An image state outside a dielectric in a parallel magnetic field

The image charge is 0.5, and its plane lies β = 3 behind the wall, so v = 0.125/(z + 3). In atomic units H = −½ d²/dz² + V on the continuum z > 0, with a hard wall at 0 and V = −v + 0.0008z², for B = 0.04 and an orbit centred on the wall. Enclose E, the lowest level.

Bounds are rounded outwards (lower ones down, upper ones up), and coefficients so as to lower each tangent and raise the parabola. Gaps and percentages come from the printed numbers.

Near 0, v ≈ 1/24 − (1/72)z, and far out v ≈ 0.125/z − 0.375/z². Since V ≥ −0.125/z, the Coulomb level with no nodes, n = 1, gives E ≥ −0.125²/(2·1²) = −1/128. V is convex in 1/z, so it lies above its tangent at z = 4.7, 0.04669 − 0.2127/z. Hence E ≥ 0.04669 − 0.2127²/(2·1²) ≥ 0.02406. V is concave in z², so it lies below the parabola −0.01888 + 0.0009392z² that touches at z = 5.8. Its frequency is ω = √0.0018784, so E ≤ −0.01888 + 1.5ω ≤ 0.04614.

The positive function ψ = z (z + 91)^(364) exp(−4.013z) has
  Hψ/ψ = V − 8.0520845 + 0.013/z + 1464.732/(z + 91) − 66066/(z + 91)².
Interval arithmetic shows that this exceeds 0.0434 everywhere, so by Barta's theorem E does too.
Some values, each from the unrounded v:
z | z·v | V | tangent | parabola | Hψ/ψ
0.2 | 0.00781 | −0.0390 | −1.02 | −0.0188 | 0.0915
0.5 | 0.0179 | −0.0355 | −0.379 | −0.0186 | 0.0553
1 | 0.0313 | −0.0305 | −0.166 | −0.0179 | 0.0459
3 | 0.0625 | −0.0136 | −0.0242 | −0.0104 | 0.0440
4 | 0.0714 | −0.00506 | −0.00649 | −0.00385 | 0.0440
5 | 0.0781 | 0.00438 | 0.00415 | 0.00460 | 0.0439
8 | 0.0909 | 0.0398 | 0.0201 | 0.0412 | 0.0439
10 | 0.0962 | 0.0704 | 0.0254 | 0.0750 | 0.0455
30 | 0.114 | 0.716 | 0.0396 | 0.826 | 0.257

Temple's E ≥ ⟨H⟩ − variance/(ρ − ⟨H⟩) needs a floor ρ under all but one level. The tangent at z = 7, with n = 2, gives 0.1138 − 0.6101²/(2·2²) ≥ 0.0672. Counting nodes in a staircase below V gives ρ = 0.1251. The trial φ = z (1 + 0.39z)exp(−0.39z) has Hφ = z (0.22815 − 0.0296595z)exp(−0.39z) + Vφ, so ⟨H⟩ ≈ 0.03259 − 0.01631 + 0.03043 = 0.04671, the first term being kinetic, with variance 5.24e-4. Subtracting 5.24e-4/0.0784 gives E ≥ 0.0400.

Lehmann's and Ritz's bounds from z (1 + αz)exp(−αz), with a geometric sequence of α chosen afresh in each row. The moments (uncertified) are Ritz's, and the variance is that of the mixture with the highest Temple bound. Gaps are relative to the last ⟨v⟩.
functions | first α | ratio | ⟨z⟩ | ⟨v⟩ | variance | lower | upper | gap/⟨v⟩ | seconds, given the α
1 | 0.39 | – | 5.49 | 0.0163 | 5.2e-4 | 0.0400 | 0.0468 | 0.42 | 0.009
2 | 0.46 | 1.3 | 5.54 | 0.0160 | 1.4e-4 | 0.0431 | 0.0449 | 0.11 | 0.01
3 | 0.54 | 1.2 | 5.46 | 0.0160 | 4.4e-5 | 0.04382 | 0.04438 | 0.035 | 0.1
5 | 0.4 | 1.3 | 5.41 | 0.0161 | 9.9e-6 | 0.044067 | 0.044155 | 0.0055 | 0.03
8 | 0.4 | 1.2 | 5.41 | 0.0161 | 2.4e-7 | 0.0441367 | 0.0441393 | 1.6e-4 | 0.04
12 | 0.3 | 1.2 | 5.41 | 0.0161 | 4.8e-8 | 0.04413848 | 0.04413899 | 3.2e-5 | 0.05
17 | 0.2 | 1.2 | 5.41 | 0.0161 | 9.5e-10 | 0.044138933 | 0.044138945 | 7.5e-7 | 0.07

So 0.044138933 ≤ E ≤ 0.044138945. Half of the variance comes from z < 5.8 with one function, and from z < 11 with 17. Relative to ⟨v⟩, the earlier lower bounds fall short of the best upper one by 323% (Coulomb), 125% (tangent) and 4.6% (Barta).

Some low levels:
level | tangent | parabola | lower | upper
1 | 0.02406 | 0.04614 | 0.044138 | 0.044139
2 | 0.0672 | 0.12985 | 0.127020 | 0.127031
3 | 0.109 | 0.2116 | 0.20833 | 0.20858
No close enclosure was found for one more case.